Ising chain, with J₁, J₂, K, L and h

An infinite chain has spins σ = ±1. The energy is the sum over i of w = J₁σᵢ₋₁σᵢ + J₂σᵢ₋₂σᵢ + Kσᵢ₋₂σᵢ₋₁σᵢ + Lσᵢ₋₃σᵢ₋₁σᵢ − hσᵢ. Bound the least energy per site, E₀, over all sequences, for (J₁, J₂, K, L, h) = (7, 9, 1, 7, 5), (−4, 4, 3, −3, 1) and (2, 2, 3, 1, 5).

A sequence is a walk v → v′ on 8 states, the last three symbols, and w(x) is the cost of appending x. For any function u, u(v′) − u(v) telescopes, so E₀ ≥ min [w + u(v′) − u(v)] over all steps. Any cycle's mean cost is an upper bound, and the best u reaches the minimum mean cycle.

For (7, 9, 1, 7, 5), no step is cheaper than appending + to +−−, so E₀ ≥ −7 − 9 + 1 − 7 − 5 = −27.

v | w(+) | w(−)
+++ | 19 | −19
++− | −11 | 11
+−+ | −1 | 1
+−− | −27 | 27
−++ | 5 | −5
−+− | 3 | −3
−−+ | −15 | 15
−−− | −13 | 13

Write the state as abd. A linear program finds the best polynomial u of each degree.
Karp's algorithm finds the cycle (++−+−−), which gives E₀ ≤ −10. Gaps are relative to the full range of the energy per site, from the minimum to the maximum mean cycle, 29.
Degree 1, 3 coefficients: u = (−14a − b − 3d)/2 gives E₀ ≥ −16, a gap of 21%.
Degree 2, 6 coefficients: u = (11a + 22b + 33d − 16ab − 25ad − 28bd)/4 gives E₀ ≥ −10. Then no excess Δ = w + u(v′) − u(v) + 10 is negative:

v | u | Δ(+) | Δ(−)
+++ | −3/4 | 29 | 1
++− | 37/4 | 0 | 4
+−+ | 41/4 | 13 | 0
+−− | −31/4 | 0 | 11
−++ | 57/4 | 0 | 0
−+− | −3/4 | 24 | 0
−−+ | 37/4 | 0 | 15
−−− | −135/4 | 40 | 23

Δ vanishes along +−− → −−+ → −++ → ++− → +−+ → −+− → +−−, which repeats (++−+−−), so E₀ = (−J₁ − J₂ − 2L)/3 = −10. No other cycle ties. A cheapest fault, …(++−+−−) +++−+−− (++−+−−)…, pays 1 on +++ → ++−. Now vary L alone. As E₀ is concave, certificates at the crossings and limits (not shown) prove the whole table.

a ground state | E₀ | range
(++−−−+−) | (7L − 12)/7 | L ≤ −76/7
(++−−+−) | (2L − 16)/3 | −76/7 ≤ L ≤ −8
(++−) | (L − 24)/3 | −8 ≤ L ≤ −3
(++−−) | −9 | −3 ≤ L ≤ 11/2
(++−+−−) | (−16 − 2L)/3 | 11/2 ≤ L ≤ 52/7
(+++−+−−) | (−20 − 7L)/7 | L ≥ 52/7

For (−4, 4, 3, −3, 1), no step is cheaper than appending + to +−+, so E₀ ≥ −4 − 4 − 3 − 3 − 1 = −15.

v | w(+) | w(−)
+++ | −1 | 1
++− | 7 | −7
+−+ | −15 | 15
+−− | 5 | −5
−++ | 5 | −5
−+− | 1 | −1
−−+ | −9 | 9
−−− | −1 | 1

Karp's algorithm finds the cycle (++−−−), which gives E₀ ≤ −27/5. Gaps are relative to the full range, 67/5.
Degree 1, 3 coefficients: u = (3b − 14a − 6d)/5 gives E₀ ≥ −41/5, a gap of 21%.
Degree 2, 6 coefficients: u = (11a + 5b + 25ab − 16ad + 38bd)/10 gives E₀ ≥ −27/5. Then no excess Δ = w + u(v′) − u(v) + 27/5 is negative:

v | u | Δ(+) | Δ(−)
+++ | 63/10 | 22/5 | 2
++− | 19/10 | 16/5 | 0
+−+ | −73/10 | 0 | 96/5
+−− | 7/2 | 28/5 | 0
−++ | 23/10 | 72/5 | 0
−+− | −17/2 | 38/5 | 82/5
−−+ | −13/10 | 0 | 36/5
−−− | 31/10 | 0 | 32/5

Δ vanishes along −−− → −−+ → −++ → ++− → +−− → −−−, which repeats (++−−−), so E₀ = (J₁ − 3J₂ − K + 3L + h)/5 = −27/5. No other cycle ties. A cheapest fault, …(++−−−) ++−++−−− (++−−−)…, pays 16/5 on ++− → +−+. Now vary L alone.

a ground state | E₀ | range
(++−−−+−) | (7L − 2)/7 | L ≤ −58/7
(++−−−) | (3L − 18)/5 | −58/7 ≤ L ≤ −2/3
(++−−) | −4 | −2/3 ≤ L ≤ 2
(−) | −2 − L | L ≥ 2

For (2, 2, 3, 1, 5), no step is cheaper than appending + to ++−, so E₀ ≥ −2 + 2 − 3 − 1 − 5 = −9.

v | w(+) | w(−)
+++ | 3 | −3
++− | −9 | 9
+−+ | −7 | 7
+−− | −7 | 7
−++ | 1 | −1
−+− | −7 | 7
−−+ | −9 | 9
−−− | −5 | 5

Karp's algorithm finds the cycle (++−), which gives E₀ ≤ −17/3. Gaps are relative to the full range, 32/3.
Degree 1, 3 coefficients: u = b + 2d gives E₀ ≥ −7, a gap of 13%.
Degree 2, 6 coefficients: u = (5b + 9d − 6ab − bd)/6 gives E₀ ≥ −17/3. Then no excess Δ = w + u(v′) − u(v) + 17/3 is negative:

v | u | Δ(+) | Δ(−)
+++ | 7/6 | 26/3 | 0
++− | −3/2 | 0 | 44/3
+−+ | 11/6 | 0 | 34/3
+−− | −3/2 | 0 | 32/3
−++ | 19/6 | 14/3 | 0
−+− | 1/2 | 0 | 32/3
−−+ | −1/6 | 0 | 46/3
−−− | −7/2 | 4 | 32/3

Δ vanishes along ++− → +−+ → −++ → ++−, which repeats (++−), so E₀ = (L − J₁ − J₂ − 3K − h)/3 = −17/3. No other cycle ties. A cheapest fault, …(++−) +++− (++−)…, pays 14/3 on −++ → +++. Now vary h ≥ 0 alone.

a ground state | E₀ | range
(++−) | (−12 − h)/3 | 0 ≤ h ≤ 12
(+++−) | (−4 − h)/2 | 12 ≤ h ≤ 20
(+) | 8 − h | h ≥ 20